Raising a lower bound with batches of operators: 10 electrons in 7 orbitals of metaboric acid with its O1–B bond stretched to 2.80 Å

Metaboric acid (BHO₂, SMILES OB=O, with its heavy atoms numbered from the left), with its O1–B bond stretched from 1.30 to 2.80 Å. It lies in the xy plane. Bond lengths in Å: B–O3 1.20. We keep 10 electrons in 7 atom-centred combinations of RHF/6-31G* orbitals, and freeze the other 12. They are 1 = sp(O1), 2 = sp(O3), 3 = p(B), 4 = p(O3), 5 = pz(O1), 6 = p(O1→B), 7 = sp(B→O1).

Let a_p and b_p remove an up and a down electron from orbital p, and E_pq = a_p†a_q + b_p†b_q. Then H = Σ h_pq E_pq + ½ Σ (pq|rs) (E_pq E_rs − δ_qr E_ps) is defined by these rounded integrals, with h_pq = h_qp and (pq|rs) = (qp|rs) = (rs|pq). Any others are set to zero. That can drop small repulsion integrals, apart from their mean field, which we add to h. With that and the rounding, this H is only a model of the active space. Energies are in millihartree.
h11 = −4641, h22 = −3693, h33 = −2569, h44 = −3482, h55 = −4117, h66 = −4133, h77 = −2820, h12 = −3, h13 = −6, h14 = −7, h16 = −130, h17 = −11, h26 = 13, h27 = 18, h34 = −112, h36 = 2, h37 = −23, h46 = −1, h47 = 2, h67 = 52
(11|11) = 884, (11|22) = 125, (11|33) = 188, (11|44) = 135, (11|55) = 734, (11|66) = 723, (11|77) = 238, (22|22) = 888, (22|33) = 313, (22|44) = 742, (22|55) = 123, (22|66) = 129, (22|77) = 256, (33|33) = 508, (33|44) = 359, (33|55) = 181, (33|66) = 193, (33|77) = 457, (44|44) = 830, (44|55) = 132, (44|66) = 138, (44|77) = 287, (55|55) = 781, (55|66) = 695, (55|77) = 230, (66|66) = 766, (66|77) = 250, (77|77) = 548
(15|15) = 117, (16|16) = 114, (23|23) = 5, (24|24) = 89, (34|34) = 8, (37|37) = 68, (47|47) = 3, (56|56) = 39, (67|67) = 4
(11|13) = −3, (11|14) = 3, (11|16) = −10, (11|26) = −3, (11|27) = 3, (11|34) = −4, (11|37) = 8, (11|67) = −21, (22|16) = 9, (22|17) = −4, (22|26) = −4, (22|27) = 6, (22|34) = −22, (22|67) = −5, (33|13) = −2, (33|16) = 18, (33|17) = −7, (33|27) = −2, (33|34) = 6, (33|37) = 2, (33|67) = −7, (44|13) = −2, (44|16) = 10, (44|17) = −5, (44|26) = −2, (44|27) = 2, (44|34) = −13, (44|67) = −6, (55|14) = 2, (55|16) = 4, (55|26) = −3, (55|27) = 3, (55|34) = −4, (55|37) = 3, (55|67) = −19, (66|14) = 2, (66|16) = 23, (66|26) = −3, (66|27) = 3, (66|34) = −4, (66|37) = 2, (66|67) = −19, (77|16) = 29, (77|17) = −6, (77|27) = 4, (77|34) = −7, (77|67) = −3
(13|37) = −2, (15|56) = 9, (16|17) = −6, (16|67) = 4, (23|24) = −11, (23|37) = −9, (23|47) = 2, (24|37) = 6, (24|46) = 2, (24|47) = −7, (36|37) = −2, (37|47) = −9

E₀ is the lowest energy of this finite-basis H for 10 electrons with total spin 0. ⟨H⟩ is linear in the moments γ_pq = ⟨E_pq⟩ and Γ(pq|rs) = ⟨E_pq E_rs⟩ − δ_qr γ_ps, the spin-free one- and two-electron reduced density matrices (RDMs). As H is real, we can take the state to be real, with γ_pq = γ_qp and Γ(pq|rs) = Γ(rs|pq) = Γ(qp|sr). Minimizing ⟨H⟩ over all values of the moments that meet a chosen set of necessary conditions is a semidefinite program, and gives a lower bound (the variational 2-RDM method, or bootstrap).

Our operators are the excitations E_pq, the triplet excitations M_pq = √6 b_p†a_q, the singlet pairs S_pq = b_q a_p + b_p a_q, the triplet pairs T_pq = √6 a_q a_p, the hole pairs S† and T†, and c_p = √2 a_p and c†. The square roots only clear fractions. Averaging a state over all directions of its spin leaves γ and Γ unchanged, so we always do so, for trial states too. Then γ and Γ determine the averages of our operators' products, through ⟨a_p†a_q⟩ = γ_pq/2, ⟨a_p†b_r†b_s a_q⟩ = [2Γ(pq|rs) + Γ(ps|rq)]/6 and ⟨a_p†a_r†a_s a_q⟩ = [Γ(pq|rs) − Γ(ps|rq)]/6, and the same with a and b exchanged.

The N-representability conditions that we impose are:
- Sum rules, two for the number of electrons and one for the total spin: Σ γ_pp = 10, Σ_r Γ(pq|rr) = 9γ_pq and Σ_r Γ(pr|rq) = −3γ_pq.
- The square O†O has ⟨O†O⟩ ≥ 0 for every real combination O of the operators in a chosen basis, so that their moment matrix ⟨A†B⟩ is positive semidefinite. It has a block for each type of operator, and the constant 1 counts as type E. Complete blocks give the P (S, T), Q (S†, T†) and G (E, M) conditions.

For a cubic operator O, the three-body terms cancel in the anticommutator {O†, O} = O†O + OO†, which we take as its square. So ⟨{O†, O}⟩ ≥ 0 is one more condition on the same moments (Erdahl). Cubic operators in the basis get blocks of their own, with entries ⟨{A†, B}⟩. The blocks Ec and Ma hold the products E_pq c_r (spin 1/2) and M_pq a_r (spin 3/2), and if complete they give the T2 condition. Sc and Ta hold S_pq c_r (spin 1/2) and T_pq a_r (spin 3/2), and give T1. Not all are independent, as S_pq c_r + S_qr c_p + S_rp c_q = 0.

This H is small enough to diagonalize, so we do that first. To make a trial state, we take the main kets of the exact lowest state, and optimize and round their amplitudes. This trial state, which we don't normalize, gives an upper bound. In its kets, pq creates the singlet pair a_p†b_q† + a_q†b_p†, and pp creates a_p†b_p†.
ψ = 500|11 22 44 55 67⟩ + 366|11 22 34 55 67⟩ + 151|11 22 44 55 66⟩ + 113|11 22 34 55 66⟩ + 108|11 22 33 55 67⟩ + 101|11 22 44 55 77⟩ + 69|11 26 44 55 77⟩ + 63|11 22 34 55 77⟩ + 47|11 22 37 46 55⟩ − 42|17 22 44 55 66⟩ + 39|11 22 33 55 66⟩ − 28|17 22 34 55 66⟩ − 27|11 27 44 55 66⟩ + 26|11 26 34 55 77⟩ + 18|11 22 33 55 77⟩ − 17|16 22 44 55 77⟩ − 14|11 26 33 44 55⟩ − 14|22 44 55 66 77⟩ − 13|16 22 34 55 77⟩ − 12|11 27 34 55 66⟩ − 12|11 33 44 55 67⟩ − 9|22 34 55 66 77⟩ + 7|13 22 44 55 67⟩ − 7|17 22 33 55 66⟩ + 6|11 22 46 55 77⟩ − 5|11 22 33 44 55⟩ − 5|11 22 44 66 77⟩ + 5|11 26 33 55 77⟩ − 5|11 33 44 55 66⟩ − 4|12 44 55 66 77⟩ + 4|13 22 44 55 66⟩ − 4|14 22 33 55 67⟩ − 4|14 22 37 55 66⟩ − 4|16 22 33 55 77⟩ − 3|11 22 34 66 77⟩ − 3|14 22 33 55 66⟩ − 3|22 33 55 66 77⟩ + 2|11 22 36 55 77⟩ − 2|11 27 33 55 66⟩ − 2|11 33 44 55 77⟩ + 2|11 44 55 66 77⟩ − 2|13 22 46 55 77⟩ − |11 22 37 44 55⟩ − |11 24 37 55 66⟩ − |11 27 33 44 55⟩ − |12 34 55 66 77⟩ + |13 26 44 55 77⟩
Its energy is U ≈ −22681.353, and its correlation energy, counted from the determinant of its most occupied natural orbitals, is 144. The orbitals hold 1.99, 1.99, 0.52, 1.48, 2.00, 1.04 and 0.98 electrons. By the gap we mean U minus the lower bound, and by a gain or loss a rise or fall of the lower bound. We also use E₀ to judge our progress and decide when to stop.

We start with every linear and quadratic operator in the basis. The bound is then −22683.369.

For a large molecule, one solve for each operator is too slow, so here we add batches of up to 9. A candidate is an operator or small group that would give its block a negative eigenvalue at the minimizer, and its square is that of the lowest eigenvector. In each round we shortlist up to 80 candidates, by cheap estimates that use ψ. Choices are made before rounding, and ties or very near ties are broken arbitrarily. Gains, losses and computed bounds follow from the rounded gaps, so a very small gain or loss shows as zero. Moments, matrix entries, weights and other diagnostics are each rounded from unrounded values, so they can disagree in the last digits, or show as zero when small. Numbers are computed in floating point unless they are called proved. Proved bounds are rounded outwards, and the windows between them come from the printed numbers, as do percentages. By the minimizer we mean the optimal moments, taken near their analytic centre if they aren't unique.

If a square averages to −v at the minimizer, forcing it up to zero should raise the bound by about kv²/2, where k is its stiffness. A new operator often gains more than that, since it allows other squares too. One extra solve gives the stiffness of every square: 1/k = gᵀ(∇²Φ)⁻¹g, where g is the gradient of that average with respect to the independent moments, and Φ = −μ Σ log det is the interior-point solver's barrier, summed over the blocks and scalar inequalities, at the central path's point with μ = gap/200.

Candidates can overlap, if they push the minimizer the same way. With C_ij = g_iᵀ(∇²Φ)⁻¹g_j, the overlap of two is C_ij/√(C_ii C_jj), and a batch's joint estimate is the maximum of w·v − wᵀCw/2 over weights w ≥ 0. We fill batches in several ways: by violation per operator, by estimate per operator, by whatever adds most to the joint estimate per operator, and by estimate within each of the two most promising blocks, if that gives a full batch that is new. To offset the factors √6, we divide the violations in blocks Ma and Ta by 1.5 before comparing them. We then solve again for each batch and keep the best. The gains of single candidates and pairs are shown only for comparison, and the pairs are mostly those with the lowest and highest overlaps.

The dual solution is a certificate: it writes ⟨H⟩ as the bound plus nonnegative terms, such as weighted squares. A term's slack is its value in ψ, so the slacks add up to the gap and show where the bound, or ψ, falls short. In a tight certificate, an operator's square can therefore have a large weight only if the operator nearly annihilates ψ. A certificate's split into squares isn't unique, so squares that we quote in different places can come from different splits.

Round 1. The gap is 2.016.
The off-diagonal moments that lower the minimizer's energy most, relative to ψ, are Γ(37|73) = −0.364 (−0.336 in ψ; coefficient 68 in ⟨H⟩, counting every term with this moment), Γ(37|37) = −0.011 (−0.004 in ψ; coefficient 68 in ⟨H⟩) and Γ(24|24) = −0.0066 (−0.0052 in ψ; coefficient 89 in ⟨H⟩).
The candidates in any of the batches:
add | lowest eigenvector of the enlarged matrix | eigenvalue −v | eigenvector's square in ψ | k | kv²/2 | gain
E63c4, E64c3 | 0.8 E64c3 − 0.5 E63c4 | −0.022 | 0.0067 | 860 | 0.21 | 0.310
E64c4, E73c4, E74c3 | 0.9 E73c4 − 0.5 E74c3 + 0.08 E64c4 | −0.027 | 0.0060 | 1600 | 0.58 | 0.726
E73c4, E74c3 | 0.9 E73c4 − 0.5 E74c3 | −0.024 | 0.0081 | 1600 | 0.46 | 0.560
M33a4, M43a4, M63a6 | 0.7 M33a4 − 0.7 M43a4 + 0.09 M63a6 | −0.013 | 0.013 | 4600 | 0.39 | 0.312
M33a7, M44a7 | 0.8 M44a7 + 0.7 M33a7 | −0.0077 | 0.0020 | 7700 | 0.23 | 0.243
S36c4, S46c3 | 0.8 S46c3 − 0.5 S36c4 | −0.020 | 0.0069 | 640 | 0.13 | 0.251
S37c4, S47c3 | 0.8 S37c4 − 0.5 S47c3 | −0.027 | 0.0054 | 1400 | 0.51 | 0.653
S44c3 | S44c3 | −0.00073 | 0.0063 | 4400 | 0.001 | 0.002
Some pairs of them:
one | other | overlap | gain from both
E64c4, E73c4, E74c3 | S37c4, S47c3 | 0.79 | 0.758
E73c4, E74c3 | S36c4, S46c3 | 0.32 | 0.582
E73c4, E74c3 | S37c4, S47c3 | 0.80 | 0.667
M33a7, M44a7 | S37c4, S47c3 | −0.06 | 0.785
The batches:
filled by | candidates | sum of estimates | joint estimate | gain
most violated | S37c4, S47c3; E73c4, E74c3; E63c4, E64c3; S36c4, S46c3; S44c3 | 1.311 | 0.63 | 0.862
highest estimates | S37c4, S47c3; E73c4, E74c3; M33a4, M43a4, M63a6; M33a7, M44a7 | 1.59 | 0.80 | 0.799
best joint estimate | S37c4, S47c3; M33a7, M44a7; E64c4, E73c4, E74c3; S36c4, S46c3 | 1.45 | 0.80 | 0.928
We keep E64c4, E73c4, E74c3, M33a7, M44a7, S36c4, S37c4, S46c3 and S47c3. To see why E73c4 and E74c3 go together, note that E73c4|11 22 34 55 67⟩ = E74c3|11 22 34 55 67⟩ and E73c4|11 22 37 46 55⟩ = −2 E74c3|11 22 34 55 67⟩. In ψ, |11 22 34 55 67⟩ and |11 22 37 46 55⟩ have amplitudes 366 and 47, so they cancel in E73c4 − 0.74 E74c3. Its square averages to 0.013 in ψ, against 0.31 for E73c4 alone. The new certificate has E74c3 in the square of E73c4 − 0.63 E74c3 + 0.1 E64c4, with weight 17, and its cross terms with E74c3 supply 22 of the coefficient 68 of Γ(37|73) in ⟨H⟩.

Round 2. The gap is 1.088.
Terms with most slack, taking at most one from each block: the square of E33 + 0.84 E77 + 0.7 E22 − 4.17 + … with weight 201 has 0.13; the square of E73c4 − 0.63 E74c3 + 0.1 E64c4 with weight 17 has 0.11.
Off the diagonal, the energy is lowered most by Γ(37|37) = −0.010 (−0.004 in ψ; coefficient 68 in ⟨H⟩), Γ(11|37) = −0.028 (−0.007 in ψ; coefficient 16 in ⟨H⟩), Γ(11|67) = 0.941 (0.934 in ψ; coefficient −42 in ⟨H⟩) and Γ(37|73) = −0.340 (−0.336 in ψ; coefficient 68 in ⟨H⟩).
The candidates in any of the batches:
add | eigenvector | −v | in ψ | k | kv²/2 | gain
E32c3 | 0.8 E73c4 − 0.5 E74c3 + 0.08 E64c4 − 0.03 E32c3 | −0.00087 | 0.0041 | 67000 | 0.025 | 0.023
E32c4 | 0.8 E73c4 − 0.5 E74c3 + 0.08 E64c4 − 0.018 E32c4 | −0.00084 | 0.0042 | 67000 | 0.024 | 0.022
E36c3 | 0.8 E73c4 − 0.5 E74c3 + 0.08 E64c4 + 0.04 E36c3 | −0.0015 | 0.0055 | 24000 | 0.027 | 0.034
E36c4 | 0.8 E73c4 − 0.5 E74c3 + 0.08 E64c4 + 0.03 E36c4 | −0.0019 | 0.0057 | 18000 | 0.032 | 0.038
E63c3, E64c3 | 0.7 E64c3 − 0.5 E64c4 + 0.5 E63c3 − 0.2 E73c4 + … | −0.010 | 0.0029 | 1200 | 0.060 | 0.068
E63c4 | 0.8 E73c4 − 0.5 E74c3 + 0.1 E64c4 − 0.04 E63c4 | −0.00061 | 0.0044 | 50000 | 0.009 | 0.015
E73c3, E74c4 | 0.8 E73c4 + 0.4 E73c3 − 0.4 E74c4 − 0.1 E74c3 + … | −0.015 | 0.0030 | 1400 | 0.16 | 0.104
M34a7, M43a7 | 0.8 M44a7 + 0.4 M43a7 + 0.4 M34a7 + 0.3 M33a7 | −0.011 | 0.0031 | 1000 | 0.061 | 0.057
M43a6 | 0.8 M44a7 + 0.7 M33a7 − 0.03 M43a6 | −0.00093 | 0.00081 | 97000 | 0.042 | 0.040
M43a6, M73a6 | 0.8 M44a7 + 0.7 M33a7 − 0.05 M73a6 − 0.03 M43a6 | −0.0015 | 0.0011 | 33000 | 0.037 | 0.056
M74a7 | 0.8 M44a7 + 0.7 M33a7 − 0.016 M74a7 | −0.00069 | 0.0017 | 48000 | 0.011 | 0.020
S17c3 | 0.8 S37c4 − 0.5 S47c3 − 0.4 S46c3 − 0.03 S17c3 + … | −0.00050 | 0.0041 | 41000 | 0.005 | 0.008
S17c4 | 0.8 S37c4 − 0.5 S47c3 − 0.3 S46c3 − 0.019 S17c4 + … | −0.00051 | 0.0039 | 60000 | 0.008 | 0.009
S33c2 | 0.8 S37c4 − 0.5 S47c3 − 0.3 S46c3 − 0.05 S33c2 + … | −0.00041 | 0.0042 | 71000 | 0.006 | 0.008
S33c6 | 0.8 S37c4 − 0.5 S47c3 − 0.2 S46c3 + 0.06 S33c6 + … | −0.0036 | 0.0024 | 27000 | 0.17 | 0.095
S33c6, S44c6 | 0.9 S46c3 − 0.3 S33c6 + 0.3 S44c6 − 0.2 S37c4 + … | −0.015 | 0.0048 | 490 | 0.055 | 0.139
S33c7, S44c7 | 0.9 S37c4 + 0.3 S44c7 − 0.3 S33c7 + 0.08 S46c3 + … | −0.022 | 0.0035 | 640 | 0.15 | 0.106
S37c1 | 0.8 S37c4 − 0.5 S47c3 − 0.3 S46c3 + 0.04 S37c1 + … | −0.00053 | 0.0041 | 49000 | 0.007 | 0.009
S44c6 | 0.8 S37c4 − 0.5 S47c3 + 0.2 S46c3 + 0.05 S44c6 + … | −0.0027 | 0.0016 | 14000 | 0.051 | 0.043
S47c1 | 0.8 S37c4 − 0.5 S47c3 − 0.3 S46c3 + 0.018 S47c1 + … | −0.00051 | 0.0040 | 69000 | 0.009 | 0.010
Some pairs of them:
one | other | overlap | gain from both
E32c3 | E32c4 | 0.98 | 0.023
E36c4 | M34a7, M43a7 | −0.11 | 0.099
E73c3, E74c4 | S33c7, S44c7 | 0.99 | 0.112
S33c6, S44c6 | S33c7, S44c7 | 0.74 | 0.198
The batches:
filled by | candidates | sum of estimates | joint estimate | gain
most violated | S33c7, S44c7; E73c3, E74c4; S33c6, S44c6; E63c3, E64c3; E36c4 | 0.457 | 0.19 | 0.221
highest estimates | S33c6; E73c3, E74c4; S33c7, S44c7; S44c6; M43a6; M34a7, M43a7 | 0.634 | 0.26 | 0.230
best joint estimate | S33c6; E73c3, E74c4; E36c4; M74a7; E32c3; S44c6; M43a6, M73a6 | 0.486 | 0.31 | 0.281
block Sc only | S33c6; S33c7, S44c7; S44c6; S47c1; S17c4; S37c1; S33c2; S17c3 | 0.406 | 0.24 | 0.224
block Ec only | E73c3, E74c4; E63c3, E64c3; E36c4; E36c3; E32c3; E32c4; E63c4 | 0.337 | 0.20 | 0.262
We keep E32c3, E36c4, E73c3, E74c4, M43a6, M73a6, M74a7, S33c6 and S44c6.

Round 3. The gap is 0.807.
Slack in each block or other part of the certificate, leaving out any that rounds to zero: E 0.28, M 0.14, S 0.06, S† 0.09, T† 0.03, Ec 0.12, Ma 0.03, Sc 0.06.
The candidates in any of the batches:
add | eigenvector | −v | in ψ | k | kv²/2 | gain
E21c4 | 0.9 E73c4 − 0.4 E74c3 + 0.1 E73c3 − 0.1 E21c4 + … | −0.00037 | 0.0035 | 100000 | 0.007 | 0.010
E34c6 | 0.9 E73c4 − 0.5 E74c3 + 0.07 E64c4 + 0.023 E34c6 + … | −0.00064 | 0.0044 | 39000 | 0.008 | 0.016
E36c3, E77c6 | 0.9 E73c4 − 0.5 E74c3 + 0.1 E73c3 − 0.09 E74c4 + … | −0.00077 | 0.0045 | 42000 | 0.012 | 0.018
E46c4 | 0.9 E73c4 − 0.4 E74c3 + 0.1 E73c3 − 0.017 E46c4 + … | −0.00053 | 0.0041 | 62000 | 0.009 | 0.014
E71c3 | 0.9 E73c4 − 0.4 E74c3 + 0.2 E73c3 − 0.03 E71c3 + … | −0.00041 | 0.0035 | 90000 | 0.008 | 0.011
E71c4 | 0.9 E73c4 − 0.4 E74c3 + 0.1 E73c3 − 0.018 E71c4 + … | −0.00051 | 0.0035 | 84000 | 0.011 | 0.014
E73c1 | 0.9 E73c4 − 0.5 E74c3 + 0.1 E73c3 + 0.03 E73c1 + … | −0.00036 | 0.0037 | 94000 | 0.006 | 0.011
E74c1 | 0.9 E73c4 − 0.5 E74c3 + 0.1 E73c3 + 0.015 E74c1 + … | −0.00035 | 0.0038 | 95000 | 0.006 | 0.010
M12a3 | 0.8 M44a7 + 0.7 M33a7 + 0.08 M12a3 + … | −0.00029 | 0.00063 | 210000 | 0.009 | 0.012
M13a7 | 0.8 M44a7 + 0.7 M33a7 − 0.012 M13a7 + … | −0.00035 | 0.00061 | 210000 | 0.013 | 0.014
M14a7 | 0.8 M44a7 + 0.7 M33a7 + 0.021 M14a7 + … | −0.00032 | 0.00061 | 210000 | 0.011 | 0.013
M31a7 | 0.8 M44a7 + 0.7 M33a7 − 0.011 M31a7 + … | −0.00027 | 0.00064 | 230000 | 0.008 | 0.011
M34a7, M43a7, M63a4 | 0.7 M63a4 + 0.5 M33a7 − 0.3 M43a7 − 0.3 M34a7 + … | −0.0053 | 0.0047 | 400 | 0.006 | 0.024
M34a7, M43a7, M73a4 | 0.7 M33a7 + 0.4 M44a7 − 0.4 M73a4 − 0.3 M43a7 + … | −0.0020 | 0.0017 | 5900 | 0.012 | 0.043
M41a7 | 0.8 M44a7 + 0.7 M33a7 + 0.02 M41a7 + … | −0.00025 | 0.00064 | 230000 | 0.007 | 0.010
S17c4 | 0.6 S37c4 + 0.6 S36c4 − 0.4 S47c3 − 0.023 S17c4 + … | −0.00075 | 0.0044 | 8300 | 0.002 | 0.009
S33c7, S66c7 | 0.8 S36c4 − 0.4 S46c3 − 0.3 S33c6 + 0.3 S44c6 + … | −0.0020 | 0.0071 | 1500 | 0.003 | 0.008
S37c1 | 0.7 S37c4 − 0.5 S47c3 + 0.4 S36c4 + 0.04 S37c1 + … | −0.00049 | 0.0029 | 31000 | 0.004 | 0.007
S44c7 | 0.8 S36c4 − 0.4 S46c3 − 0.3 S33c6 − 0.03 S44c7 + … | −0.0010 | 0.0060 | 2600 | 0.001 | 0.005
S47c1 | 0.8 S37c4 − 0.5 S47c3 + 0.3 S36c4 + 0.017 S47c1 + … | −0.00050 | 0.0025 | 45000 | 0.006 | 0.008
S66c3, S67c3, S77c3, S77c4 | 0.7 S77c3 − 0.5 S66c3 − 0.3 S77c4 + 0.3 S37c4 + … | −0.0059 | 0.0071 | 710 | 0.012 | 0.028
S66c7 | 0.8 S36c4 − 0.3 S33c6 + 0.3 S44c6 − 0.2 S66c7 + … | −0.0012 | 0.0085 | 1300 | 0.001 | 0.003
Some pairs of them:
one | other | overlap | gain from both
E71c3 | M34a7, M43a7, M73a4 | −0.07 | 0.058
M13a7 | M14a7 | 0.98 | 0.014
M31a7 | M41a7 | 0.99 | 0.011
M41a7 | S66c7 | −0.03 | 0.014
The batches:
filled by | candidates | sum of estimates | joint estimate | gain
most violated | S66c3, S67c3, S77c3, S77c4; S66c7; M34a7, M43a7, M63a4; S44c7 | 0.020 | 0.018 | 0.043
highest estimates | M13a7; E71c4; M14a7; M12a3; E46c4; M31a7; E34c6; E71c3; M41a7 | 0.084 | 0.026 | 0.057
best joint estimate | M13a7; E71c4; M34a7, M43a7, M73a4; S66c3, S67c3, S77c3, S77c4 | 0.048 | 0.042 | 0.094
block Sc only | S47c1; S37c1; S66c3, S67c3, S77c3, S77c4; S17c4; S33c7, S66c7 | 0.027 | 0.017 | 0.051
block Ec only | E71c4; E46c4; E34c6; E71c3; E21c4; E36c3, E77c6; E73c1; E74c1 | 0.067 | 0.017 | 0.041
We keep E71c4, M13a7, M34a7, M43a7, M73a4, S66c3, S67c3, S77c3 and S77c4. The new certificate has E71c4 in the square of E73c4 − 0.4 E74c3 + 0.26 E73c3 − 0.017 E71c4 + …, with weight 31, and its cross terms with E71c4 supply −1.1 of the coefficient −4 of Γ(13|44) in ⟨H⟩.

Round 4. The gap is 0.713.
Terms with most slack: the square of E33 + 0.93 E77 + 0.71 E44 − 4.57 + … with weight 259 has 0.13; the square of E73c4 − 0.4 E74c3 + 0.26 E73c3 − 0.25 E74c4 + … with weight 31 has 0.12.
The candidates in any of the batches:
add | eigenvector | −v | in ψ | k | kv²/2 | gain
E11c4 | 0.9 E73c4 − 0.4 E74c3 + 0.2 E73c3 + 0.007 E11c4 + … | −0.00039 | 0.0032 | 95000 | 0.007 | 0.012
E13c4 | 0.9 E73c4 − 0.4 E74c3 + 0.2 E73c3 − 0.02 E13c4 + … | −0.00019 | 0.0029 | 170000 | 0.003 | 0.007
M31a7 | 0.7 M33a7 + 0.6 M44a7 − 0.3 M73a4 − 0.012 M31a7 + … | −0.00033 | 0.00052 | 250000 | 0.014 | 0.017
M41a7 | 0.7 M33a7 + 0.6 M44a7 − 0.3 M73a4 + 0.022 M41a7 + … | −0.00031 | 0.00053 | 260000 | 0.012 | 0.016
M55a7 | 0.6 M33a7 + 0.6 M44a7 + 0.5 M55a7 − 0.2 M73a4 + … | −0.0017 | 0.00055 | 11000 | 0.016 | 0.009
M63a4 | 0.7 M63a4 − 0.4 M43a7 − 0.4 M34a7 + 0.3 M33a7 + … | −0.0038 | 0.0038 | 290 | 0.002 | 0.003
S16c3 | 0.7 S77c3 − 0.5 S66c3 − 0.3 S77c4 + 0.08 S16c3 + … | −0.0035 | 0.0038 | 1700 | 0.010 | 0.019
S16c4 | 0.7 S77c3 − 0.5 S66c3 − 0.3 S77c4 + 0.05 S16c4 + … | −0.0034 | 0.0042 | 1700 | 0.010 | 0.018
S27c3, S33c4, S46c7, S66c4 | 0.6 S77c3 + 0.5 S33c4 − 0.4 S77c4 − 0.3 S66c3 + … | −0.0091 | 0.0032 | 1600 | 0.066 | 0.098
S33c4 | 0.6 S33c4 + 0.6 S77c3 − 0.4 S66c3 − 0.3 S37c4 + … | −0.0032 | 0.0057 | 1700 | 0.009 | 0.015
S33c7 | 0.7 S46c3 − 0.6 S36c4 + 0.3 S77c3 + 0.04 S33c7 + … | −0.0015 | 0.0049 | 1700 | 0.002 | 0.001
S36c1 | 0.7 S77c3 − 0.5 S66c3 + 0.3 S46c3 − 0.05 S36c1 + … | −0.0018 | 0.0057 | 1600 | 0.003 | 0.006
S44c7 | 0.7 S46c3 − 0.6 S36c4 + 0.2 S77c3 + 0.04 S44c7 + … | −0.0014 | 0.0047 | 1800 | 0.002 | 0.001
S46c1 | 0.7 S77c3 − 0.5 S66c3 + 0.4 S46c3 − 0.04 S46c1 + … | −0.0018 | 0.0058 | 1700 | 0.003 | 0.006
S46c7 | 0.8 S77c3 − 0.4 S66c3 − 0.3 S77c4 + 0.1 S46c7 + … | −0.0024 | 0.0068 | 1500 | 0.004 | 0.009
Some pairs of them:
one | other | overlap | gain from both
E11c4 | M55a7 | −0.14 | 0.021
E13c4 | M31a7 | 0.00 | 0.024
S16c3 | S16c4 | 1.00 | 0.019
S36c1 | S46c1 | 1.00 | 0.007
The batches:
filled by | candidates | sum of estimates | joint estimate | gain
most violated | S16c3; S16c4; S33c4; M63a4; S46c7; S46c1; S36c1; S33c7; S44c7 | 0.045 | 0.016 | 0.059
highest estimates | S27c3, S33c4, S46c7, S66c4; M55a7; M31a7; M41a7; S16c3; S16c4 | 0.128 | 0.088 | 0.114
best joint estimate | S27c3, S33c4, S46c7, S66c4; M55a7; M31a7; E11c4; E13c4; M63a4 | 0.108 | 0.095 | 0.122
block Sc only | S27c3, S33c4, S46c7, S66c4; S16c3; S16c4; S46c1; S36c1; S33c7 | 0.094 | 0.064 | 0.105
We keep E11c4, E13c4, M31a7, M55a7, M63a4, S27c3, S33c4, S46c7 and S66c4.

Round 5. The gap is 0.591.
The candidates in any of the batches:
add | eigenvector | −v | in ψ | k | kv²/2 | gain
E26c2 | 0.9 E73c4 − 0.4 E74c3 + 0.2 E73c3 − 0.009 E26c2 + … | −0.00012 | 0.0029 | 140000 | 0.001 | 0.003
E33c2, E63c6 | 0.9 E73c4 − 0.4 E74c3 + 0.2 E73c3 − 0.2 E74c4 + … | −0.00037 | 0.0028 | 76000 | 0.005 | 0.008
E33c2, E63c6, E77c6 | 0.9 E73c4 − 0.4 E74c3 + 0.2 E73c3 − 0.2 E74c4 + … | −0.00047 | 0.0028 | 76000 | 0.008 | 0.011
E34c6 | 0.9 E73c4 − 0.4 E74c3 + 0.2 E73c3 + 0.013 E34c6 + … | −0.00022 | 0.0030 | 92000 | 0.002 | 0.005
E46c4 | 0.9 E73c4 − 0.4 E74c3 + 0.2 E73c3 − 0.012 E46c4 + … | −0.00023 | 0.0030 | 110000 | 0.003 | 0.005
E63c4, E64c3 | 0.7 E73c4 − 0.5 E64c3 − 0.3 E74c3 + 0.3 E63c4 + … | −0.0014 | 0.0024 | 4400 | 0.004 | 0.005
E66c2 | 0.9 E73c4 − 0.4 E74c3 + 0.2 E73c3 − 0.008 E66c2 + … | −0.00012 | 0.0028 | 150000 | 0.001 | 0.003
S13c4 | 0.6 S33c4 + 0.5 S37c4 + 0.4 S77c3 − 0.03 S13c4 + … | −0.00032 | 0.0021 | 44000 | 0.002 | 0.005
S17c3 | 0.8 S37c4 − 0.5 S47c3 − 0.1 S33c4 − 0.03 S17c3 + … | −0.00026 | 0.0014 | 85000 | 0.003 | 0.005
S17c4 | 0.8 S37c4 − 0.5 S47c3 − 0.2 S77c3 − 0.019 S17c4 + … | −0.00040 | 0.0014 | 58000 | 0.005 | 0.008
S22c3 | S33c4 + 0.2 S77c3 − 0.1 S77c4 + 0.03 S22c3 + … | −0.0015 | 0.0017 | 11000 | 0.012 | 0.018
S22c4 | 0.9 S33c4 + 0.3 S77c3 − 0.2 S77c4 + 0.016 S22c4 + … | −0.0010 | 0.0020 | 15000 | 0.008 | 0.012
S24c3 | 0.8 S37c4 − 0.5 S47c3 + 0.1 S36c4 + 0.018 S24c3 + … | −0.00015 | 0.0015 | 160000 | 0.002 | 0.004
S26c3, S36c7, S46c2, S47c6 | 0.7 S77c3 − 0.4 S66c3 − 0.4 S77c4 − 0.3 S36c7 + … | −0.0015 | 0.0019 | 4800 | 0.005 | 0.016
S27c4 | 0.6 S77c3 + 0.4 S33c4 − 0.4 S77c4 − 0.05 S27c4 + … | −0.00037 | 0.0021 | 12000 | 0.001 | 0.005
S33c1 | 0.7 S33c4 + 0.4 S77c3 + 0.4 S37c4 + 0.05 S33c1 + … | −0.00034 | 0.0022 | 39000 | 0.002 | 0.005
S36c7 | 0.6 S77c3 + 0.4 S33c4 − 0.4 S66c3 − 0.3 S36c7 + … | −0.00085 | 0.0022 | 4300 | 0.002 | 0.006
S37c1 | 0.8 S37c4 − 0.5 S47c3 − 0.2 S33c4 + 0.03 S37c1 + … | −0.00031 | 0.0015 | 87000 | 0.004 | 0.007
S37c6 | 0.6 S77c3 + 0.4 S33c4 − 0.3 S66c3 + 0.3 S37c6 + … | −0.00079 | 0.0020 | 5200 | 0.002 | 0.006
S47c1 | 0.8 S37c4 − 0.5 S47c3 − 0.2 S33c4 + 0.016 S47c1 + … | −0.00034 | 0.0015 | 92000 | 0.005 | 0.008
Some pairs of them:
one | other | overlap | gain from both
S22c3 | S22c4 | 0.98 | 0.020
S22c4 | S26c3, S36c7, S46c2, S47c6 | −0.22 | 0.030
S22c4 | S33c1 | 0.48 | 0.020
S36c7 | S37c6 | 1.00 | 0.006
The batches:
filled by | candidates | sum of estimates | joint estimate | gain
most violated | S22c3; S22c4; S36c7; S37c6; E63c4, E64c3; S17c4; S27c4; S47c1 | 0.039 | 0.023 | 0.048
highest estimates | S22c3; S22c4; S47c1; S17c4; S37c1; E46c4; S17c3; E33c2, E63c6 | 0.045 | 0.021 | 0.043
best joint estimate | S22c3; S47c1; S26c3, S36c7, S46c2, S47c6; E33c2, E63c6, E77c6 | 0.030 | 0.028 | 0.054
block Sc only | S22c3; S22c4; S47c1; S17c4; S37c1; S17c3; S33c1; S13c4; S24c3 | 0.043 | 0.020 | 0.055
block Ec only | E46c4; E33c2, E63c6, E77c6; E63c4, E64c3; E34c6; E66c2; E26c2 | 0.019 | 0.012 | 0.025
We keep S13c4, S17c3, S17c4, S22c3, S22c4, S24c3, S33c1, S37c1 and S47c1.

Round 6. The gap is 0.536.
The candidates in any of the batches:
add | eigenvector | −v | in ψ | k | kv²/2 | gain
E63c6 | 0.9 E73c4 − 0.3 E74c3 + 0.3 E73c3 + 0.009 E63c6 + … | −0.00016 | 0.0025 | 58000 | 0.001 | 0.002
M21a4 | 0.7 M73a4 + 0.4 M43a7 + 0.3 M34a7 − 0.08 M21a4 + … | −0.00031 | 0.0017 | 7700 | <0.001 | 0.002
M26a7, M34a6, M44a6 | 0.5 M44a7 + 0.5 M73a4 − 0.3 M26a7 + 0.3 M34a7 + … | −0.0011 | 0.0012 | 5700 | 0.003 | 0.009
M61a3 | 0.7 M73a4 − 0.5 M63a4 + 0.3 M43a7 + 0.024 M61a3 + … | −0.00035 | 0.0019 | 6300 | <0.001 | 0.001
M61a4 | 0.6 M73a4 − 0.5 M63a4 + 0.3 M43a7 + 0.013 M61a4 + … | −0.00032 | 0.0020 | 6400 | <0.001 | 0.001
M63a7 | 0.7 M73a4 + 0.4 M43a7 + 0.4 M34a7 − 0.06 M63a7 + … | −0.00032 | 0.0019 | 7500 | <0.001 | 0.001
M71a3 | 0.7 M73a4 + 0.4 M43a7 + 0.3 M34a7 − 0.019 M71a3 + … | −0.00029 | 0.0017 | 7800 | <0.001 | 0.002
M71a4 | 0.7 M73a4 + 0.4 M43a7 + 0.3 M34a7 − 0.012 M71a4 + … | −0.00028 | 0.0017 | 7800 | <0.001 | 0.001
S23c6 | 0.7 S77c3 − 0.4 S77c4 − 0.4 S66c3 − 0.03 S23c6 + … | −0.00030 | 0.0018 | 12000 | 0.001 | 0.006
S27c4 | 0.6 S77c3 − 0.5 S33c4 − 0.4 S77c4 − 0.07 S27c4 + … | −0.00067 | 0.0013 | 3000 | 0.001 | 0.003
S27c4, S37c2, S44c3 | 0.9 S44c3 + 0.2 S27c3 − 0.2 S27c4 − 0.08 S22c3 + … | −0.0013 | 0.00074 | 13000 | 0.011 | 0.025
S33c2 | 0.9 S33c4 − 0.2 S77c3 + 0.2 S77c4 − 0.1 S33c2 + … | −0.00026 | 0.0011 | 7400 | <0.001 | 0.002
S33c2, S33c7, S44c7 | 0.7 S37c4 + 0.4 S33c2 − 0.2 S33c7 + 0.2 S24c3 + … | −0.0011 | 0.0011 | 9000 | 0.005 | 0.016
S33c7 | 0.8 S33c4 − 0.2 S77c3 + 0.2 S77c4 − 0.03 S33c7 + … | −0.00051 | 0.0013 | 5700 | 0.001 | 0.004
S36c7 | 0.7 S77c3 − 0.4 S66c3 − 0.4 S36c7 − 0.3 S77c4 + … | −0.0011 | 0.0020 | 3500 | 0.002 | 0.010
S37c6 | 0.6 S77c3 − 0.4 S66c3 + 0.3 S37c6 − 0.3 S77c4 + … | −0.0010 | 0.0018 | 4300 | 0.002 | 0.010
S44c1 | 0.7 S33c4 + 0.6 S37c4 − 0.4 S47c3 − 0.03 S44c1 + … | −0.000089 | 0.0012 | 52000 | <0.001 | 0.002
S44c3 | 0.5 S33c4 − 0.5 S77c3 + 0.4 S44c3 + 0.3 S77c4 + … | −0.00076 | 0.00093 | 4600 | 0.001 | 0.004
S44c7 | 0.9 S33c4 − 0.2 S77c3 + 0.2 S77c4 − 0.03 S44c7 + … | −0.00050 | 0.0013 | 5200 | 0.001 | 0.003
S47c2 | 0.7 S77c3 − 0.5 S77c4 − 0.4 S66c3 + 0.015 S47c2 + … | −0.00030 | 0.0019 | 4300 | <0.001 | 0.004
Some pairs of them:
one | other | overlap | gain from both
M21a4 | S44c1 | 0.11 | 0.003
M71a3 | M71a4 | 1.00 | 0.002
S27c4, S37c2, S44c3 | S33c2 | −0.22 | 0.028
S36c7 | S37c6 | 1.00 | 0.010
The batches:
filled by | candidates | sum of estimates | joint estimate | gain
most violated | S36c7; S37c6; S44c3; S27c4; S33c7; S44c7; S23c6; S47c2; S33c2 | 0.009 | 0.003 | 0.051
highest estimates | S27c4, S37c2, S44c3; S37c6; S36c7; S33c2, S33c7, S44c7; E63c6 | 0.021 | 0.018 | 0.050
best joint estimate | S27c4, S37c2, S44c3; S33c7; M26a7, M34a6, M44a6; S37c6; S44c1 | 0.017 | 0.021 | 0.058
block Sc only | S27c4, S37c2, S44c3; S37c6; S36c7; S33c2, S33c7, S44c7; S23c6 | 0.021 | 0.017 | 0.052
block Ma only | M26a7, M34a6, M44a6; M63a7; M61a3; M21a4; M71a3; M61a4; M71a4 | 0.003 | 0.004 | 0.013
We keep M26a7, M34a6, M44a6, S27c4, S33c7, S37c2, S37c6, S44c1 and S44c3.

Round 7. The gap is 0.478.
Slack by part: E 0.145, M 0.027, S 0.018, S† 0.131, T† 0.026, Ec 0.013, Ma 0.010, Sc 0.108.
Terms with most slack: the square of E33 + 0.98 E43 + 0.95 E77 − 2.38 + … with weight 76 has 0.07; the square of S24† + 0.84 S23† − 0.58 S46† − 0.45 S47† + … with weight 11 has 0.05.
The candidates in any of the batches:
add | eigenvector | −v | in ψ | k | kv²/2 | gain
E33c2 | 0.9 E73c4 − 0.4 E74c3 + 0.2 E73c3 − 0.013 E33c2 + … | −0.00013 | 0.0027 | 23000 | <0.001 | 0.001
M32a3 | 0.4 M73a4 − 0.4 M26a7 + 0.4 M34a7 − 0.019 M32a3 + … | −0.00033 | 0.0014 | 8400 | <0.001 | 0.002
M32a4, M42a4, M62a7, M66a7 | 0.5 M63a4 − 0.4 M73a4 − 0.4 M34a7 − 0.4 M43a7 + … | −0.0010 | 0.0015 | 4500 | 0.002 | 0.003
M41a4 | 0.7 M44a7 + 0.3 M33a7 − 0.3 M26a7 + 0.007 M41a4 + … | −0.000070 | 0.00074 | 60000 | <0.001 | 0.002
M42a3 | 0.4 M73a4 + 0.4 M43a7 + 0.4 M34a7 + 0.05 M42a3 + … | −0.00028 | 0.0014 | 7700 | <0.001 | 0.001
M42a4 | 0.4 M73a4 + 0.4 M34a7 + 0.4 M43a7 + 0.02 M42a4 + … | −0.00034 | 0.0014 | 8200 | <0.001 | 0.002
M61a3 | 0.6 M73a4 − 0.4 M63a4 + 0.3 M43a7 + 0.021 M61a3 + … | −0.00020 | 0.0018 | 6600 | <0.001 | 0.000
M71a3 | 0.6 M73a4 + 0.3 M34a7 + 0.3 M43a7 − 0.016 M71a3 + … | −0.00018 | 0.0014 | 7500 | <0.001 | 0.000
S16c4 | 0.5 S77c3 + 0.4 S44c3 − 0.4 S77c4 − 0.04 S16c4 + … | −0.00027 | 0.0014 | 6200 | <0.001 | 0.003
S22c7, S26c7, S33c2, S44c7 | 0.7 S33c2 + 0.4 S24c3 + 0.4 S36c4 − 0.3 S33c7 + … | −0.0016 | 0.0011 | 5600 | 0.007 | 0.019
S26c3, S26c4 | 0.6 S44c3 − 0.4 S77c3 + 0.3 S27c3 + 0.3 S77c4 + … | −0.0013 | 0.0026 | 8400 | 0.007 | 0.019
S33c2, S44c7 | 0.7 S33c2 + 0.4 S24c3 + 0.4 S36c4 − 0.3 S33c7 + … | −0.0010 | 0.0015 | 4700 | 0.002 | 0.007
S36c2, S46c2 | 0.8 S44c3 − 0.3 S77c3 + 0.3 S33c4 + 0.2 S77c4 + … | −0.00055 | 0.0012 | 30000 | 0.005 | 0.014
S36c2, S46c2, S47c2 | 0.6 S44c3 − 0.5 S37c2 + 0.3 S36c2 − 0.2 S77c3 + … | −0.0018 | 0.0061 | 4300 | 0.007 | 0.025
Some pairs of them:
one | other | overlap | gain from both
M32a3 | M42a4 | 1.00 | 0.002
M32a4, M42a4, M62a7, M66a7 | S36c2, S46c2 | −0.14 | 0.017
M42a3 | M42a4 | 1.00 | 0.002
M42a4 | S26c3, S26c4 | −0.04 | 0.021
The batches:
filled by | candidates | sum of estimates | joint estimate | gain
most violated | S26c3, S26c4; S36c2, S46c2, S47c2; S33c2, S44c7; S16c4; M42a4 | 0.016 | 0.010 | 0.045
highest estimates | S26c3, S26c4; S36c2, S46c2, S47c2; S22c7, S26c7, S33c2, S44c7 | 0.021 | 0.015 | 0.049
best joint estimate | S26c3, S26c4; S22c7, S26c7, S33c2, S44c7; S36c2, S46c2; E33c2 | 0.019 | 0.015 | 0.045
block Ma only | M32a4, M42a4, M62a7, M66a7; M32a3; M42a3; M41a4; M61a3; M71a3 | 0.002 | 0.002 | 0.018
We keep S22c7, S26c3, S26c4, S26c7, S33c2, S36c2, S44c7, S46c2 and S47c2.

Round 8. The gap is 0.429.
The candidates in any of the batches:
add | eigenvector | −v | in ψ | k | kv²/2 | gain
M11a7 | 0.7 M33a7 + 0.6 M44a7 − 0.3 M73a4 + 0.1 M11a7 + … | −0.000071 | 0.00039 | 170000 | <0.001 | 0.002
M32a3 | 0.4 M73a4 + 0.4 M34a7 + 0.4 M43a7 − 0.02 M32a3 + … | −0.00039 | 0.0016 | 14000 | 0.001 | 0.002
M32a4 | 0.4 M73a4 + 0.4 M34a7 + 0.4 M43a7 − 0.014 M32a4 + … | −0.00035 | 0.0015 | 14000 | 0.001 | 0.002
M42a3 | 0.4 M73a4 + 0.4 M43a7 + 0.4 M34a7 + 0.06 M42a3 + … | −0.00035 | 0.0015 | 14000 | 0.001 | 0.002
M42a3, M62a7, M63a7, M66a7 | 0.4 M73a4 − 0.4 M63a4 + 0.4 M43a7 + 0.4 M34a7 + … | −0.00076 | 0.0015 | 9100 | 0.003 | 0.004
M42a4 | 0.4 M73a4 + 0.4 M34a7 + 0.4 M43a7 + 0.021 M42a4 + … | −0.00040 | 0.0016 | 14000 | 0.001 | 0.002
M61a3 | 0.6 M73a4 − 0.4 M63a4 + 0.3 M34a7 + 0.021 M61a3 + … | −0.00025 | 0.0017 | 13000 | <0.001 | 0.001
M61a4 | 0.6 M73a4 − 0.4 M63a4 + 0.3 M34a7 + 0.012 M61a4 + … | −0.00024 | 0.0017 | 13000 | <0.001 | 0.001
M71a3 | 0.6 M73a4 + 0.3 M34a7 + 0.3 M43a7 − 0.017 M71a3 + … | −0.00022 | 0.0015 | 15000 | <0.001 | 0.001
M71a4 | 0.6 M73a4 + 0.3 M34a7 − 0.3 M33a7 − 0.011 M71a4 + … | −0.00022 | 0.0015 | 15000 | <0.001 | 0.001
S12c3 | 0.7 S33c2 + 0.4 S24c3 − 0.3 S33c7 + 0.016 S12c3 + … | −0.00025 | 0.00091 | 75000 | 0.002 | 0.005
S12c4 | 0.7 S33c2 + 0.4 S24c3 − 0.3 S33c7 + 0.009 S12c4 + … | −0.00023 | 0.00090 | 70000 | 0.002 | 0.004
S13c2 | 0.6 S33c2 + 0.4 S24c3 − 0.3 S33c7 − 0.019 S13c2 + … | −0.00032 | 0.0012 | 59000 | 0.003 | 0.006
S14c2 | 0.6 S33c2 + 0.4 S24c3 − 0.3 S33c7 − 0.01 S14c2 + … | −0.00026 | 0.0012 | 57000 | 0.002 | 0.005
S16c3 | 0.5 S33c4 + 0.4 S77c4 − 0.4 S66c4 + 0.09 S16c3 + … | −0.00025 | 0.0017 | 4300 | <0.001 | 0.001
S16c4 | 0.5 S77c4 − 0.4 S66c4 + 0.4 S33c4 + 0.08 S16c4 + … | −0.00071 | 0.0013 | 2700 | 0.001 | 0.004
S34c2, S77c2 | 0.8 S33c2 + 0.3 S47c3 − 0.2 S37c4 + 0.2 S24c3 + … | −0.00029 | 0.0012 | 36000 | 0.002 | 0.004
S47c6 | 0.6 S77c3 − 0.4 S77c4 − 0.3 S66c3 − 0.1 S47c6 + … | −0.00067 | 0.0019 | 3600 | 0.001 | 0.004
S67c4 | 0.6 S77c3 − 0.4 S77c4 + 0.4 S46c7 + 0.1 S67c4 + … | −0.00062 | 0.0017 | 4400 | 0.001 | 0.004
S77c2 | 0.6 S33c2 + 0.5 S47c3 + 0.4 S24c3 + 0.09 S77c2 + … | −0.00015 | 0.0013 | 75000 | 0.001 | 0.003
Some pairs of them:
one | other | overlap | gain from both
M11a7 | S34c2, S77c2 | −0.12 | 0.006
M32a4 | M71a4 | 0.94 | 0.003
M71a3 | M71a4 | 1.00 | 0.001
S47c6 | S67c4 | 1.00 | 0.004
The batches:
filled by | candidates | sum of estimates | joint estimate | gain
most violated | S16c4; S47c6; S67c4; S13c2; M42a4; S14c2; M32a3; S16c3; S12c3 | 0.012 | 0.005 | 0.018
highest estimates | S13c2; S12c3; S14c2; S12c4; M42a4; M32a3; M32a4; S67c4; M42a3 | 0.014 | 0.005 | 0.016
best joint estimate | S13c2; M42a4; S34c2, S77c2; S16c4; M42a3, M62a7, M63a7, M66a7 | 0.010 | 0.007 | 0.022
block Sc only | S13c2; S12c3; S14c2; S12c4; S67c4; S47c6; S77c2; S16c4; S16c3 | 0.013 | 0.004 | 0.019
block Ma only | M42a4; M32a3; M32a4; M42a3; M11a7; M61a3; M61a4; M71a3; M71a4 | 0.004 | 0.001 | 0.008
We keep M42a3, M42a4, M62a7, M63a7, M66a7, S13c2, S16c4, S34c2 and S77c2.

With 72 operators added, the bound is −22681.760 and the gap is 0.407. We stop here to keep the program small.

To judge what completing one block would gain, we can add up kv²/2 over the negative eigenvectors that it would have at the last minimizer:
block | lowest eigenvalue | Σ kv²/2 | gain
Ma | −0.0041 | 0.11 | 0.148
Sc | −0.0022 | 0.017 | 0.038
Ta | 0.0012 | 0 | 0.000
Completing every cubic block would leave a gap of 0.051.

The sum-of-squares certificate for the conditions that we chose, rounded to rational numbers and verified in exact arithmetic, proves E₀ ≥ −22681.761. These are some of its main squares:
weight | operator | slack
40 | S37c4 − 0.51 S47c3 + 0.11 S33c2 − 0.09 S33c7 + … | 0.046
32 | S44c3 + 0.24 S33c4 + 0.23 S27c3 − 0.19 S77c3 + … | 0.027
17 | S33c2 + 0.34 S24c3 − 0.3 S33c7 + 0.27 S47c3 + … | 0.019
15 | M44a7 + 0.86 M33a7 − 0.33 M73a4 + 0.25 M55a7 + … | 0.012
3.1 | S77c3 − 0.95 S77c4 + 0.62 S66c4 − 0.46 S66c3 + … | 0.017
1.4 | M73a4 − 0.92 M33a7 + 0.85 M34a7 + 0.82 M43a7 + … | 0.010
Note that S33c2|11 22 33 55 67⟩ = −2 S24c3|11 22 34 55 67⟩. These kets have amplitudes 108 and 366 in ψ, so they cancel in S33c2 + 0.59 S24c3. Its square averages to 0.055 in ψ, against 0.23 for S33c2 alone.
Note that (M44a7)†|11 22 34 55 67⟩ = −(M33a7)†|11 22 34 55 67⟩ and (M44a7)†|11 22 37 46 55⟩ = (M33a7)†|11 22 34 55 67⟩. In ψ, |11 22 34 55 67⟩ and |11 22 37 46 55⟩ have amplitudes 366 and 47, so they cancel in the adjoint of M44a7 + 0.87 M33a7. Its square averages to 0.003 in ψ, against 1.2 for M44a7 alone.
Note that S77c4|11 22 44 55 77⟩ = S66c4|11 22 44 55 66⟩. These kets have amplitudes 101 and 151 in ψ, so they cancel in S77c4 − 0.67 S66c4. Its square averages to 0.16 in ψ, against 0.30 for S77c4 alone.

With the trial state, we have proved −22681.761 ≤ E₀ ≤ −22681.353, a window of 0.408, or 0.28% of ψ's correlation energy. Our earlier diagonalization gave E₀ ≈ −22681.400, so the lower bound is off by 0.361 and the upper by 0.047.